Slowest relaxation of a stirred mixture of 3 species

N particles react by
2A ⇌ A + B, k = 2 forward, 1 back
A + C ⇌ B + C, k = 4 forward, 2 back
at rates k·nn′/N, or k·n(n − 1)/N for like reactants. Bound the master equation's least nonzero decay rate Δ, over all compositions, as N → ∞.

All bounds are rounded outwards (lower ones down, upper ones up). The percentage width comes from the printed bounds.

Write dp/dt = −Hp/N. Detailed balance holds at A:B:C = 1:2:3, so H is similar to a sum of positive terms hᵢⱼ, one for each pair of particles. It conserves n(C). Two particles: H = [[4,−1], [−4,1]] on AA,AB; H = [[4,−2], [−4,2]] on AC,BC; and H = 0 on any other pair. So a pair term has norm 6.

Upper bounds. The fractions obey a′ = −2a² + ab − 4ac + 2bc, b′ = 2a² − ab + 4ac − 2bc, c′ = 0. Near an equilibrium, linear observables are eigenfunctions up to an error of order 1/√N, so each nonzero eigenvalue x of the linearized dynamics is at least Δ. Among the species present, its matrix is minus the Jacobian. For absent species it is instead minus the rate matrix of one such particle in that background, which counts as lost when a reaction leaves two of them. A search for equilibria with low x gave these examples. By composition A:B:C,
0:1:0 has [[1,0,0], [0,0,0], [0,0,2]], x(x − 1)(x − 2) = 0, so Δ ≤ 1.
0:0:1 has [[4,−2,0], [−4,2,0], [0,0,0]], x²(x − 6) = 0, so Δ ≤ 6.
1:2:0 has [[2,−1,0], [−2,1,0], [0,0,0]]/3, x²(x − 1) = 0, so Δ ≤ 1.
2:4:1 has [[8,−4,0], [−8,4,0], [0,0,0]]/7, x²(7x − 12) = 0, so Δ ≤ 12/7.
1:2:3 has [[14,−7,0], [−14,7,0], [0,0,0]]/6, x²(2x − 7) = 0, so Δ ≤ 7/2.
1:2:6 has [[26,−13,0], [−26,13,0], [0,0,0]]/9, x²(3x − 13) = 0, so Δ ≤ 13/3.

Lower bounds. H² sums products of pair terms that coincide (≥ 0), share one particle (T) or are disjoint (R ≥ 0). If T + tR ≥ κH for n particles and some fixed t, averaging over the n-subsets of N particles gives T + tR(n − 3)/(N − 3) ≥ κH(N − 2)/(n − 2). For large N the left side is at most H², so Δ ≥ κ/(n − 2). For n = 3, κ is the least generalized eigenvalue away from the zero mode. On the classes of connected states on which H acts:
AAA,AAB,ABB: H = [[12,−2,0], [−12,6,−2], [0,−4,2]], T = [[108,−26,4], [−156,38,−6], [48,−12,2]], κ² − 10κ + 1 = 0, κ = 5 − 2√6
AAC,ABC,BBC: H = [[12,−3,0], [−12,7,−4], [0,−4,4]], T = [[112,−40,12], [−160,60,−20], [48,−20,8]], 3κ² − 34κ + 20 = 0, κ = (17 − √229)/3
ACC,BCC: H = [[8,−4], [−8,4]], T = [[48,−24], [−48,24]], κ = 6
So Δ ≥ 0.101.
For n = 4, t = 1, κ is the least generalized eigenvalue away from the zero mode. On the classes of connected states on which H acts:
AAAA,AAAB,AABB,ABBB: H = [[24,−3,0,0], [−24,15,−4,0], [0,−12,8,−3], [0,0,−4,3]], T + R = [[528,−102,12,0], [−816,270,−72,12], [288,−216,84,−18], [0,48,−24,6]], (κ − 10)(κ² − 25κ + 6) = 0, κ = (25 − √601)/2
AAAC,AABC,ABBC,BBBC: H = [[24,−4,0,0], [−24,16,−6,0], [0,−12,10,−6], [0,0,−4,6]], T + R = [[540,−138,24,0], [−828,334,−122,36], [288,−244,138,−60], [0,48,−40,24]], 6κ³ − 233κ² + 2069κ − 2268 = 0, κ = 1.273
AACC,ABCC,BBCC: H = [[20,−5,0], [−20,13,−8], [0,−8,8]], T + R = [[384,−136,40], [−544,256,−120], [160,−120,80]], 5κ² − 146κ + 760 = 0, κ = (73 − √1529)/5
ACCC,BCCC: H = [[12,−6], [−12,6]], T + R = [[144,−72], [−144,72]], κ = 12
So Δ ≥ 0.121.

Lower bounds on Δ as n grows. Knabe's version uses only the n-particle gap ε and the pair term's norm, and the other columns are κ/(n − 2):
n | largest matrix | gap ε of H ≥ | Knabe (ε − 6)/(n − 2) | t = 0 | t = 1 | t = 100 | seconds
3 | 3 | 5.101 | none | 0.101 | 0.101 | 0.101 | 0.02
4 | 4 | 5.242 | none | 0.101 | 0.121 | 0.196 | 0.03
5 | 5 | 5.423 | none | 0.101 | 0.141 | 0.288 | 0.04
7 | 7 | 5.907 | none | 0.101 | 0.181 | 0.455 | 0.05
10 | 10 | 6.928 | 0.116 | 0.101 | 0.241 | 0.655 | 0.07
15 | 15 | 9.404 | 0.261 | 0.101 | 0.338 | 0.854 | 0.1
25 | 25 | 17 | 11/23 | 0.101 | 0.522 | 0.976 | 0.2

So 0.976 ≤ Δ ≤ 1, a width of 2.4% of the upper bound. A worst state (uncertified) at n = 25, t = 100 has mean composition 19:81:≈0%, against 33:67:0% for the nearest tied best equilibrium above.